A quantum Hall bilayer at total filling 2/3 of the n = 1 Landau level, with Yukawa repulsion

Spin-polarized electrons, half in each of two infinite planes, are confined to the n = 1 Landau level, at total filling ν = 2/3, with no tunnelling. Lengths are in magnetic lengths ℓ, and energies in e²/ℓ. The pair potential is v(r) = exp(−1.5r)/r, with transform v̂(k) = 2π/√(k² + 2.25). The level's form factor is F = 1 − (1/2)x, with x = k². Between the layers it is v_o = v(√(r² + d²)), for separations d = 0.2, 0.6 and 2. We bound ε, the least interaction energy per particle less the uniform mean field, in this projected model.

Bounds are rounded outwards: lower ones and their terms down, and upper ones (the trial states' energies) up. Gaps and percentages come from the printed numbers.

A particle has on average aₘ ≥ 0 partners of relative angular momentum m in its own layer, and bₘ ≥ 0 in the other. The guiding centres Rⱼ have three nonnegative structure factors s = ⟨|Σⱼσⱼ exp(ik·Rⱼ)|²⟩/N, averaged over angles. In s₊, σ = 1 and the mean density's peak is removed; in s₋, σ = ±1 by layer; and in sₓ, σ flips the layer. With [f] = ∫s f exp(−x/2) dx, x = k² and Laguerre's Lₘ(x),

aₘ = 2/3 − 2(−1)ᵐ + ([Lₘ]₊ + [Lₘ]₋)/2, bₘ = 2/3 + ([Lₘ]₊ − [Lₘ]₋)/2, [Lₘ]ₓ = (−1)ᵐ(2 − bₘ).

The last relation holds because swapping a pair's labels is, by the statistics, swapping its positions. Likewise aₘ = 0 for even m. With U_± = F²(v̂ ± v̂_o)/(8π), ε = ε₀ + ([U₊]₊ + [U₋]₋)/2, where ε₀ = −½∫(U₊ + U₋) exp(−x/2) dx = −0.20062, rounded down. Since s ≥ 0, any W ≤ U has [W] ≤ [U], and any Y ≥ 0 has [Y] ≥ 0. A certificate is a W whose moment the constraints bound from below. Interval arithmetic proves each inequality for all x > 0.

d = 0.2.
W₊ = 0.06235L₀ + 0.00045L₁ + 0.06055L₂ + 0.0056L₃ = 0.12895 − 0.13835x + 0.07735x²/2 − 0.0056x³/6 ≤ U₊
W₋ = 0.01965L₀ + 0.00045L₁ + 0.01905L₂ + 0.0007L₃ = 0.03985 − 0.04065x + 0.02115x²/2 − 0.0007x³/6 ≤ U₋
Y = 0.0001L₀ ≥ 0

x | 0.5 | 1 | 2.2 | 2.6 | 4 | 8.3 | 12.8
U₊ | 0.1457 | 0.0588 | 0.0020 | 0.0168 | 0.1607 | 1.163 | 2.744
W₊ | 0.0693 | 0.0283 | 0.0018 | 0.0143 | 0.1346 | 1.111 | 2.737
U₋ | 0.0239 | 0.0105 | 0.0004 | 0.0036 | 0.0393 | 0.3649 | 1.014
W₋ | 0.0222 | 0.0097 | 0.0004 | 0.0036 | 0.0390 | 0.3643 | 1.007
Y | 0.0001 | 0.0001 | 0.0001 | 0.0001 | 0.0001 | 0.0001 | 0.0001

So [W₊]₊ + [W₋]₋ − [Y]ₓ = 0.3086 − 0.2579ν + 0.0428b₀ + 0.0009a₁ + 0.0415b₂ + 0.0063a₃ + 0.0049b₃, and ε ≥ −0.20062 + 0.06833 = −0.13229.

d = 0.6.
W₊ = 0.0472L₀ + 0.00075L₁ + 0.04535L₂ + 0.00415L₃ = 0.09745 − 0.1039x + 0.0578x²/2 − 0.00415x³/6 ≤ U₊
W₋ = 0.0366L₀ + 0.00085L₁ + 0.03555L₂ + 0.00295L₃ = 0.07595 − 0.0808x + 0.0444x²/2 − 0.00295x³/6 ≤ U₋
Y = 0.0002L₀ − 0.0001L₁ + 0.0001L₂ − 0.0001L₃ = 0.0001 + 0.0002x − 0.0002x²/2 + 0.0001x³/6 ≥ 0

x | 0.5 | 1 | 2.1 | 2.7 | 4 | 8.3 | 12.8
U₊ | 0.1162 | 0.0464 | 0.0004 | 0.0174 | 0.1223 | 0.8725 | 2.062
W₊ | 0.0526 | 0.0218 | 0.0003 | 0.0140 | 0.1000 | 0.8305 | 2.052
U₋ | 0.0534 | 0.0229 | 0.0002 | 0.0101 | 0.0777 | 0.6549 | 1.696
W₋ | 0.0410 | 0.0169 | −0.0004 | 0.0100 | 0.0765 | 0.6535 | 1.648
Y | 0.0002 | 0.0002 | 0.0002 | 0.0002 | 0.0004 | 0.0044 | 0.0212

So [W₊]₊ + [W₋]₋ − [Y]ₓ = 0.311 − 0.1949ν + 0.0108b₀ + 0.0016a₁ + 0.0099b₂ + 0.0071a₃ + 0.0013b₃, and ε ≥ −0.20062 + 0.09053 = −0.11009.

d = 2.
W₊ = 0.041L₀ + 0.0415L₂ + 0.0045L₃ = 0.087 − 0.0965x + 0.055x²/2 − 0.0045x³/6 ≤ U₊
W₋ = 0.042L₀ + 0.0415L₂ + 0.0045L₃ = 0.088 − 0.0965x + 0.055x²/2 − 0.0045x³/6 ≤ U₋
Y = 0.001L₀ ≥ 0

x | 0.5 | 1 | 2.4 | 2.5 | 3.7 | 9 | 9.7 | 15
U₊ | 0.08788 | 0.03561 | 0.00470 | 0.00726 | 0.07461 | 0.9142 | 1.073 | 2.544
W₊ | 0.04553 | 0.01725 | 0.00343 | 0.00591 | 0.06844 | 0.8993 | 1.054 | 2.296
U₋ | 0.08172 | 0.03373 | 0.00458 | 0.00708 | 0.07349 | 0.9119 | 1.071 | 2.543
W₋ | 0.04653 | 0.01825 | 0.00443 | 0.00691 | 0.06944 | 0.9003 | 1.055 | 2.297
Y | 0.00100 | 0.00100 | 0.00100 | 0.00100 | 0.00100 | 0.00100 | 0.00100 | 0.00100

So [W₊]₊ + [W₋]₋ − [Y]ₓ = 0.312 − 0.174ν + 0.009a₃, and ε ≥ −0.20062 + 0.09800 = −0.10262.

Upper bounds come from Hartree–Fock states. In a coherent one every electron is in the layers' even superposition, and in a staggered one each layer has its own shifted copy of the pattern. Three crystals that converged poorly are left out.

State | d = 0.2 | d = 0.6 | d = 2
coherent uniform occupation | −0.1080 | −0.0836 | −0.0680
coherent stripes | −0.1161 (period 4.8) | −0.0904 (period 4.8) | −0.0726 (period 4.8)
coherent triangular Wigner crystal | −0.1165 (of holes) | −0.0908 (of holes) | −0.0728 (of holes)
coherent triangular crystal of 2-particle bubbles | −0.1162 (of holes) | −0.0905 (of holes) | −0.0727 (of holes)
staggered stripes | −0.1090 (period 11.7) | −0.0847 (period 7.5) | −0.0838 (period 4.8)
staggered triangular Wigner crystal | −0.0846 | −0.0845 | −0.0844
staggered square Wigner crystal | −0.0823 | −0.0838 | −0.0846
staggered square crystal of 2-particle bubbles | −0.0933 | −0.0875 | −0.0826

Optimized lower bounds follow, first from the pair constraints up to a given m, and last with one group of them left out.

Constraints | d = 0.2 | d = 0.6 | d = 2 | Time
s ≥ 0 alone | −0.2007 | −0.2007 | −0.2007 | –
m ≤ 1 | −0.2007 | −0.2007 | −0.2007 | 0.08 s
m ≤ 3 | −0.1320 | −0.1093 | −0.0998 | 0.1 s
m ≤ 5 | −0.1319 | −0.1090 | −0.0998 | 0.2 s
m ≤ 7 | −0.1316 | −0.1083 | −0.0997 | 0.2 s
m ≤ 11 | −0.1312 | −0.1080 | −0.0993 | 0.4 s
m ≤ 15 | −0.1311 | −0.1079 | −0.0991 | 0.6 s
m ≤ 19 | −0.1310 | −0.1079 | −0.0991 | 0.7 s
m ≤ 19 without the statistics' zeros | −0.1318 | −0.1086 | −0.0994 | –
m ≤ 18 without aₘ ≥ 0 | −0.1316 | −0.1109 | −0.1051 | –
m ≤ 19 without bₘ ≥ 0 | −0.1518 | −0.1130 | −0.0991 | –
m ≤ 19 without sₓ ≥ 0 | −0.1313 | −0.1079 | −0.0991 | –

With gaps relative to the best trial energy:
At d = 0.2, −0.1310 ≤ ε ≤ −0.1165 (12%).
At d = 0.6, −0.1079 ≤ ε ≤ −0.0908 (19%).
At d = 2, −0.0991 ≤ ε ≤ −0.0846 (17%).

The first amplitudes at the relaxations' optima are uncertified, and 0 means under 0.0005.

m | 0 | 1 | 2 | 3 | 4 | 5 | 6 | 7
pseudopotential Vₘ in a layer | 0.147 | 0.0375 | 0.109 | 0.0239 | 0.00855 | 0.00366 | 0.00174 | 0.000887
d = 0.2, Vₘ across | 0.105 | 0.0350 | 0.0698 | 0.0219 | 0.00822 | 0.00357 | 0.00171 | 0.000874
d = 0.2, aₘ | 0 | 0.81 | 0 | 0 | 0 | 1.85 | 0 | 1.97
d = 0.2, bₘ | 0 | 1.57 | 0 | 0 | 3.46 | 0.16 | 0 | 0
d = 0.6, Vₘ across | 0.0537 | 0.0243 | 0.0307 | 0.0142 | 0.00631 | 0.00296 | 0.00147 | 0.000775
d = 0.6, aₘ | 0 | 0.19 | 0 | 0 | 0 | 4.75 | 0 | 0.87
d = 0.6, bₘ | 0 | 2.15 | 0 | 0.87 | 0.85 | 0 | 0 | 0
d = 2, Vₘ across | 0.00551 | 0.00355 | 0.00273 | 0.00184 | 0.00115 | 0.000698 | 0.000422 | 0.000258
d = 2, aₘ | 0 | 0.13 | 0 | 0 | 0 | 5.08 | 0 | 1.23
d = 2, bₘ | 0.06 | 1.95 | 0 | 1.27 | 0.59 | 0 | 0 | 0